The best order of 7 unequal ions in a quartic well

7 classical particles move on the x axis: 3 of kind A (charge q = 2, trap energy 0.5x⁴), 2 of kind B (charge q = 3, trap energy 0.75x⁴), 1 of kind C (charge q = 6, trap energy 1.5x⁴) and 1 of kind D (charge q = 9, trap energy 2.25x⁴). A pair at distance r adds qq′/r. Find the order in the ground state, and enclose its energy E₀.

Bounds, including the cost of other orders, are rounded outwards (lower ones down, upper ones up), and the closest rival's energy down and its slack up. Percentages come from the printed bounds.

In a fixed order each pair energy is convex in x′ − x, so it lies above its tangent at trial positions, a constant force qq′/r². The particles then decouple. With G the net force on one from the others, minimizing qx⁴/4 − Gx gives E ≥ E_trial − Σ [qx⁴/4 − Gx + ¾(G⁴/q)^(1/3)] for that whole order. Take ACBBADA at −2.349, −1.583, −0.759, −0.092, 0.51, 1.414, 2.33. For each later particle, a row gives the distance, the pair energy and the force on that particle.
A₁ | 0.766, 15.6658, 20.451 | 1.59, 3.77358, 2.373 | 2.257, 2.6584, 1.178 | 2.859, 1.39909, 0.489 | 3.763, 4.78342, 1.271 | 4.679, 0.85488, 0.183
C₂ | 0.824, 21.84466, 26.511 | 1.491, 12.07243, 8.097 | 2.093, 5.7334, 2.739 | 2.997, 18.01802, 6.012 | 3.913, 3.0667, 0.784
B₃ | 0.667, 13.49325, 20.23 | 1.269, 4.72813, 3.726 | 2.173, 12.42522, 5.718 | 3.089, 1.94238, 0.629
B₄ | 0.602, 9.96678, 16.556 | 1.506, 17.92829, 11.905 | 2.422, 2.47729, 1.023
A₅ | 0.904, 19.9115, 22.026 | 1.82, 2.1978, 1.208
D₆ | 0.916, 19.65066, 21.453
particle | G | qx³ | slack
A₁ | −25.945 | −25.923 | 7.6×10⁻⁶
C₂ | −23.692 | −23.801 | 0.00013
B₃ | −1.419 | −1.312 | 0.0011
B₄ | 0.021 | −0.002 | 0.0050
A₅ | 0.276 | 0.265 | 3.6×10⁻⁵
D₆ | 25.479 | 25.444 | 1.1×10⁻⁵
A₇ | 25.28 | 25.299 | 5.4×10⁻⁶
The rows' pair energies sum to 29.13517 + 60.73521 + 32.58898 + 30.37236 + 22.1093 + 19.65066, and the trap adds 48.65611. The minimum for ACBBADA is therefore in [243.2415, 243.2478].

trial for ACBBADA | lower | upper | gap/E₀
equal spacing 0.8 from −2.5, matched to the equilibrium | 191 | 248 | 23%
equilibrium rounded to 0.1 | 237.1 | 243.6 | 2.7%
equilibrium rounded to 0.01 | 243.12 | 243.26 | 0.058%
equilibrium rounded to 0.001 | 243.2415 | 243.2478 | 0.0026%

The closest rival, ACBABDA, taken at −2.349, −1.583, −0.763, −0.181, 0.414, 1.415, 2.331, has the unbalanced forces −0.004, 0.073, −0.041, 0.033, −0.048, 0.032, −0.019, so it can't go below its energy less its slack, 243.404 − 0.009 = 243.395. Certifying all 210 orders (up to reflection) at their equilibria, in interval arithmetic, took 0.2 s. The table has the lowest 14 and the highest two.
rank | order | spacings | E, at least
1 | ACBBADA | 0.77, 0.82, 0.67, 0.60, 0.90, 0.92 | 243.2477
2 | ACBABDA | 0.77, 0.82, 0.58, 0.59, 1.00, 0.92 | 243.404
3 | ACABBDA | 0.77, 0.73, 0.58, 0.68, 1.01, 0.92 | 243.448
4 | ADABACB | 0.92, 0.90, 0.60, 0.59, 0.74, 0.83 | 243.583
5 | ADAABCB | 0.91, 0.90, 0.52, 0.58, 0.83, 0.83 | 243.606
6 | ADBAACB | 0.92, 1.00, 0.59, 0.50, 0.73, 0.83 | 243.779
7 | ABCBADA | 0.58, 0.81, 0.87, 0.62, 0.92, 0.92 | 243.848
8 | AACBBDA | 0.51, 0.71, 0.86, 0.70, 1.02, 0.92 | 243.899
9 | ABCABDA | 0.58, 0.80, 0.77, 0.61, 1.01, 0.92 | 243.907
10 | ACBAADB | 0.77, 0.82, 0.58, 0.52, 0.91, 0.98 | 243.988
11 | ACABADB | 0.77, 0.73, 0.58, 0.60, 0.91, 0.98 | 244.003
12 | ADABCAB | 0.92, 0.91, 0.61, 0.86, 0.72, 0.56 | 244.227
13 | ACAABDB | 0.77, 0.73, 0.50, 0.59, 1.01, 0.98 | 244.25
14 | ADAACBB | 0.92, 0.91, 0.53, 0.78, 0.81, 0.64 | 244.26
209 | AAABDBC | 0.49, 0.46, 0.55, 1.01, 1.03, 0.84 | 249.01
210 | BAAADBC | 0.55, 0.46, 0.48, 0.90, 1.02, 0.84 | 249.16
The first equilibrium's energy is at most 243.2478. So 243.2477 ≤ E₀ ≤ 243.2478, and the ground state is ACBBADA. Any inequivalent order costs at least 0.15 more, about 0.062% of E₀.